The C5–N1 π bond order in 2H-1,2,3-triazole from density matrices under an energy cap

2H-1,2,3-Triazole, C₂H₃N₃, is the planar ring N–NH–N–CH–CH, numbered 1 to 5 in that order. The ring atoms lie on a circle in the yz plane, with z pointing from its centre to N2 and numbers increasing from +z towards +y, and outside bonds are radial. Its bonds, and their symmetric copies, are N1–N2 = 1.32, N3–C4 = 1.32, C4–C5 = 1.43, N–H = 1.01 and C–H = 1.09 Å. Ĥ is the Coulomb Hamiltonian of 6 π electrons (30 more are frozen) in 5 orbitals: π₁² π₂² π₃² of Hartree–Fock (RHF) in cc-pVDZ, and the 2 virtual π combinations closest to the STO-3G space. Its rounded integrals define a finite-basis problem, not the continuum one. Energies are in mEh, with totals counted from E(RHF) = −240.788 Eh. The Fock levels are π₁ −646 (44% on N2), π₂ −393 (38% each on N1 and N3), π₃ −379 (35% on N2), π₄ 231 (30% each on N1 and N3) and π₅ 325 (38% each on C4 and C5). Percentages are uncertified weights of orbitals on atoms and, below, of vectors in excitations i → a of the RHF determinant (only the largest are listed).

ψ is the lowest of 28 ¹A₁ states (in C₂v), and A is the C5–N1 π bond order, ½(u†v + v†u) summed over spin, for their atomic p_x orbitals u and v, averaged over its C₂v images. Operators are projected on these states. Atomic orbitals are the valence STO-3G functions, projected on the active orbitals and Löwdin-orthogonalized. Enclose ⟨A⟩ in ψ by semidefinite programs over the 106 elements of the one- and two-electron density matrices, given the electron number N, the spin S and an upper bound U on the energy. Bounds are rounded outwards. Widths are taken from the printed bounds; other table entries, intermediate steps and diagnostics use unrounded values.

The one-electron matrix of A has the rounded eigenvalues −0.25 (×2), 0, 0.25 (×2). Filling the unrounded ones from either end with 3 pairs gives A₋ = −1 ≤ A ≤ A₊ = 1. Shell by shell, RHF gives 2×0.1287 (π₁) + 2×0.2139 (π₂) + 2×0.0420 (π₃) ≈ 0.769. Every state has ⟨O†O⟩ ≥ 0 for O ~ aa (D), a†a† (Q) and a†a (G), and ⟨O†O + OO†⟩ ≥ 0 for aaa (T1) and a†aa (T2). For O ~ a†a that keep its spin and spatial symmetry, the eigenstate ψ also obeys 4 Brillouin equations ⟨[Ĥ, O]⟩ = 0 (B) and, being the lowest, stability, ⟨[O†, [Ĥ, O]]⟩ ≥ 0 (St). So ⟨A⟩ lies between the extremes of A over all density matrices that pass these tests and have ⟨Ĥ⟩ ≤ U; no gap is needed. With U = −56.79, from full CI, verified dual solutions give these intervals, whose widths are in units of 0.0450, the distance from RHF's 0.7691 to the uncertified true 0.7241:
conditions | largest block | seconds | energy ≥ | ⟨A⟩ | width
D and occupations ≤ 2 | 9 | 0.076 | −1198 | [−0.88, A₊] | 42
DQ | 9 | 0.091 | −111 | [0.31, 0.88] | 13
DQG | 13 | 0.19 | −60.6 | [0.65, 0.78] | 2.9
DQG + B | 13 | 0.15 | −60.6 | [0.680, 0.751] | 1.6
DQG + T1 + T2 | 63 | 1.1 | −56.813 | [0.7193, 0.7287] | 0.21
DQG + T1 + T2 + B | 63 | 1.2 | −56.813 | [0.7214, 0.7266] | 0.12

B removes 45% of the DQG width. It cannot raise the energy bound, since the relaxed set is closed under orbital rotations. T1 and T2 take the distance from that bound to U from 3.81 to 0.023, for which a square-root law predicts a width of 0.13×√(0.023/3.81) ≈ 0.010; it is 0.0094. Keeping occupations between 0 and 2, DQG + B gives [0.667, 0.752] without D, [0.60, 0.77] without Q and [0.34, 0.80] without G.

On states of this N and S, with the squares O†O sorted by O's spin, the DQG certificates read, with rounded multipliers, A − 0.65 ⪰ 0.00958(U − Ĥ) + squares, whose mean in ψ includes 25% from singlet Q, 24% from singlet G and 24% from triplet Q; and 0.78 − A ⪰ 0.00694(U − Ĥ) + squares, whose mean in ψ includes 31% from triplet Q, 23% from singlet G and 20% from singlet Q. DQG's extreme one-electron density matrices (uncertified) differ most in:
element | of A | at the minimum | in ψ | at the maximum
π₃–π₄ | 0.142 | −0.091 | 0.007 | 0.106
π₂–π₅ | 0.129 | −0.077 | 0.009 | 0.093
π₄ | −0.171 | 0.116 | 0.082 | 0.074
π₂ | 0.214 | 1.898 | 1.926 | 1.936
The minimum has |⟨[Ĥ, O]⟩| = 59 for the rotation of π₃ into π₄, and a violated doublet T2 condition, led by a†(π₄) a(π₅) a(π₃). The maximum has |⟨[Ĥ, O]⟩| = 70 for the rotation of π₃ into π₄, and a violated doublet T2 condition, led by a†(π₂) a(π₃) a(π₄).

Looser caps give these intervals, beside the extremes over genuine states under the same cap:
cap U | all ¹A₁ states (uncertified) | DQG | DQG + B | DQG + B + St
none | – | [A₋, A₊] | [−0.78, 0.82] | [−0.06, 0.81]
0 (RHF) | [0.43, 0.91] | [0.41, 0.91] | [0.51, 0.81] | [0.51, 0.81]
−55.2 (CISD) | [0.683, 0.762] | [0.64, 0.79] | [0.671, 0.755] | [0.671, 0.755]
−56.79 (full CI) | [0.7211, 0.7270] | [0.65, 0.78] | [0.680, 0.751] | [0.680, 0.751]

Under the RHF cap, DQG + B gives a narrower interval than perfect knowledge of which density matrices belong to states would. With no cap, B and St leave 44% of DQG's interval, and B alone 80%. The RHF value, 0.76907, is first excluded by DQG + B, and DQG + T1 + T2 + B proves that correlation in this space lowers ⟨A⟩ by 0.0424 to 0.0477.